Lower bounds from spin-reflection positivity for a 10-site piece of the square lattice in the attractive Hubbard model

The sites, with one orbital each, lie on a square grid:

 1   2   3   4
 5   6   7   8
         9  10

The 13 nearest-neighbour bonds are 1–2–3–4, 5–6–7–8, 9–10, 1–5, 2–6, 3–7, 4–8, 7–9 and 8–10. The Hamiltonian is H = −Σ tᵢⱼhᵢⱼ + U Σ nᵢ↑nᵢ↓, where hᵢⱼ = Σσ (c†ᵢσ cⱼσ + h.c.) hops along a bond. The hopping tᵢⱼ is −0.3 on the diagonals 1–6, 2–5, 2–7, 3–6, 3–8, 4–7, 6–9, 7–10 and 8–9, and 1 on the other bonds, with U = −6.

E(N) is the lowest energy of this finite lattice model with N electrons. We certify E(4) and its even neighbours.

Bounds are rounded outwards (lower ones down, upper ones up), unless marked ≈. Differences and percentages come from the printed numbers, and errors marked < are rounded up.

Every multiplet of 4 electrons has a state with two of each spin. Its amplitudes form a 45×45 matrix W, indexed by the up and down occupations a and b. H acts as L(W) = TW + WT + D∘W, where T is the one-body operator for two spinless fermions, ∘ multiplies entries and D(a, b) = −6a·b. So D is minus a Gram matrix.

Replacing a Hermitian W by |W| can't raise that term and changes no other, so some lowest state has W₀ ⪰ 0 (Lieb). If W ≻ 0 and L(W) ⪰ eW, then E(4) tr(W₀W) = tr(W₀L(W)) ≥ e tr(W₀W). This matrix form of Barta's bound needs only 45×45 factorizations for 2,025 amplitudes. The one-electron levels are −2.207, −1.697, −1.195, −0.887, −0.748, −0.151, 0.343, 1.070, 2.091 and 3.381. W = 1 has L(W) = 2T − 12, so the lowest two give e ≈ 2×(−3.904) − 12 = −19.808. The best determinant found gives −14.10312 and a converged Lanczos vector −14.72476. Errors below are measured from the latter, as shares of the correlation energy between the two, 0.62164.

The matrix exp(−βT) is a number-projected BCS state, and multiplying its entries by exp(−gD), a Gutzwiller factor, keeps it positive. With tr W² = 1 and δ = 10⁻⁷ added to the diagonal, the largest e and the Rayleigh quotient bracket E(4) (a dash is below −100):

β | g = 0 | g = 0.05 | g = 0.1 | g = 0.2 | g = 0.3
0.15 | [−17.1, −13.95] | [−17.7, −13.6] | [−18.2, −13.2] | [−18.9, −12.7] | [−19.3, −12.4]
0.3 | [−20.3, −14.44] | [−16.2, −14.32] | [−16.9, −14.01] | [−18.0, −13.3] | [−18.8, −12.7]
0.4 | [−35, −14.36] | [−15.44, −14.49] | [−16.2, −14.29] | [−17.5, −13.5] | [−18.4, −12.9]
0.7 | [–, −13.6] | [−26, −14.39] | [−15.50, −14.58] | [−16.4, −14.06] | [−17.6, −13.3]
1.5 | [–, −12.0] | [−37, −13.3] | [−21.3, −14.12] | [−16.7, −14.33] | [−16.7, −13.6]
3 | [–, −10.8] | [−44, −12.1] | [−27, −13.1] | [−19.4, −14.07] | [−18.1, −13.75]

The best lower bound here, at β = 0.4 and g = 0.05, errs by 115%, and the best upper bound, at β = 0.7 and g = 0.1, by 23%. Lanczos vectors grown from W = 1 needn't be positive, so δ is tuned for their lower bounds.

steps | least eigenvalue of W | δ | E(4) ≥ | error | E(4) ≤ | error
4 | 0.02 | 0.03 | −15.44 | 115% | −14.523 | 32%
8 | 0.003 | 0.03 | −15.32 | 96% | −14.688 | 5.9%
12 | 0.01 | 0.01 | −15.15 | 68% | −14.7197 | 0.81%
16 | 0.01 | 0.003 | −14.88 | 25% | −14.72390 | 0.14%
24 | 0.01 | 3×10⁻⁴ | −14.752 | 4.4% | −14.72473 | 0.0048%
32 | 0.01 | 10⁻⁴ | −14.7296 | 0.78% | −14.72476 | <0.002%

After 100 Lanczos steps, W's eigenvalues begin 0.579, 0.361, 0.317, 0.237 and 0.229. With δ = 10⁻⁷ it proves −14.72478 ≤ E(4) ≤ −14.72476, in 0.05 s. Other sectors go the same way.

N | size of W | free electrons | E(N) ≥ | E(N) ≤ | E(N) − E(N − 2)
2 | 10 | −4.414 | −7.5149 | −7.5148 | –
4 | 45 | −7.808 | −14.7248 | −14.7247 | [−7.2100, −7.2098]
6 | 120 | −10.198 | −21.6972 | −21.6971 | [−6.9725, −6.9723]
8 | 210 | −11.972 | −28.4539 | −28.4538 | [−6.7568, −6.7566]

So at N = 4 the next pair costs 0.2373 to 0.2377 more than the last, against 1.004 for free electrons.